A quantum dot of six unit cubes in two layers

Layer 1:
· A · ·
B C D E

Layer 2:
· · · ·
· F · ·

Layers are stacked along z, with x to the right and y up the page. Bound the lowest eigenvalue λ of the continuum −∇² in the union of A to F, with ψ = 0 on its surface. How much does λ rise when one cube is removed?

Bounds, including those on each rise, are rounded outwards (lower ones down, upper ones up). Gaps and rises come from the printed bounds.

Enlarging the dot lowers λ, so the enclosing 4×2×2 box gives λ ≥ π²(1/16 + 1/4 + 1/4) ≥ 5.551. The ball of the same volume 6, with a radius just under 1.1273, lies lower too (Faber–Krahn), so λ ≥ π²/1.1273² ≥ 7.766. Along a wall-to-wall chord of length ℓ, the kinetic energy is at least π²/ℓ² per unit probability. Summed over the axis-parallel chords through a point, 1/ℓ² is 1/16 + 1/4 + 1/4 = 9/16 in C; 1/16 + 1 + 1 = 33/16 in B, D and E; 1/4 + 1 + 1 = 9/4 in A and F. So λ ≥ 9π²/16 ≥ 5.551.

A plane section, which costs at least its own lowest level (certified separately), can replace two of the chords. Each cube then pays for its section and for the chord normal to it.

normal | sections and their lower bounds | a cheapest cube | λ ≥
x | ACF 9.58; B, D, E 19.73 | C: 9.58 + π²/16 | 10.19
y | BCDEF 8.03; A 19.73 | C: 8.03 + π²/4 | 10.49
z | ABCDE 8.03; F 19.73 | C: 8.03 + π²/4 | 10.49

The inscribed 4×1×1 box BCDE gives λ ≤ 33π²/16 ≤ 20.36. A better trial state mixes the normalized ground states of three boxes, each extended by zero: u₁ on BCDE (4×1×1, level 20.36), u₂ on AC (1×2×1, level 22.21) and u₃ on CF (1×1×2, level 22.21). Where they overlap, (∫uᵢuⱼ, ∫∇uᵢ·∇uⱼ) is (0.347, 4.51) for u₁u₂ and u₁u₃; (0.360, 5.34) for u₂u₃. These are rounded to the safe side, and ψ = 5u₁ + 3u₂ + 3u₃ has ∫ψ² ≥ 70.3 and ∫|∇ψ|² ≤ 1275.5, so λ ≤ 18.15.

Hersch's method gives each shared face its own number p, and adds p∫ψ² over that face to the energy on one side and −p∫ψ² on the other, which changes nothing in total. Each cube then separates into intervals with these Robin coefficients at their ends (∞ at walls), and λ is at least the lowest cube's level. The table gives each interval's two coefficients and its ground state, with rounded constants and coordinates measured within the cube, and adds up the exact levels, each rounded down.

cube | x ends: ground state | y | z | level ≥
A | (∞, ∞): sin(πx) | (−2.3, ∞): sinh(2.25(1−y)) | (∞, ∞): sin(πz) | 9.86 − 5.06 + 9.86 = 14.66
B | (∞, −2.3): sinh(2.25x) | (∞, ∞): sin(πy) | (∞, ∞): sin(πz) | −5.06 + 9.86 + 9.86 = 14.66
C | (2.3, 2.3): cos(1.81x − 0.90) | (∞, 2.3): sin(2.35y) | (∞, 2.3): sin(2.35z) | 3.27 + 5.50 + 5.50 = 14.27
D | (−2.3, 2.3): exp(−2.3x) | (∞, ∞): sin(πy) | (∞, ∞): sin(πz) | −5.29 + 9.86 + 9.86 = 14.43
E | (−2.3, ∞): sinh(2.25(1−x)) | (∞, ∞): sin(πy) | (∞, ∞): sin(πz) | −5.06 + 9.86 + 9.86 = 14.66
F | (∞, ∞): sin(πx) | (∞, ∞): sin(πy) | (−2.3, ∞): sinh(2.25(1−z)) | 9.86 + 9.86 − 5.06 = 14.66

Hence λ ≥ 14.27, set by C, which beats the planes' 10.49. Subdividing tightens this. Each row below uses the optimal p on its grid for the lower bound, and Rayleigh–Ritz with piecewise triquadratic functions for the upper one. Graded parts grow as 1:3:5 from both ends.

parts per side | numbers p | functions | lower | upper | gap/upper | time
1 | 5 | 11 | 14.40 | 16.18 | 11% | 6 ms
2 equal | 92 | 207 | 14.63 | 15.86 | 7.8% | 20 ms
4 equal | 944 | 2303 | 15.07 | 15.70 | 4.0% | 0.1 s
4 graded | 944 | 2303 | 15.25 | 15.66 | 2.6% | 0.1 s
6 graded | 3420 | 8591 | 15.41 | 15.63 | 1.4% | 0.7 s

Removing a cube can only raise λ. The same method encloses the new level, here for four of the cubes, favouring the well-occupied ones, beside the (uncertified) probability that each held before. Rises are measured from [15.41, 15.63].

removed | probability | lower | upper | rise
A | 8.8% | 17.78 | 18.01 | 13% to 17%
B | 5.9% | 16.71 | 17.08 | 6.9% to 11%
C, which cuts off A, B and F | 70% | 22.20 | 22.24 | 42% to 45%
D, which cuts off E | 6.7% | 16.76 | 17.14 | 7.2% to 12%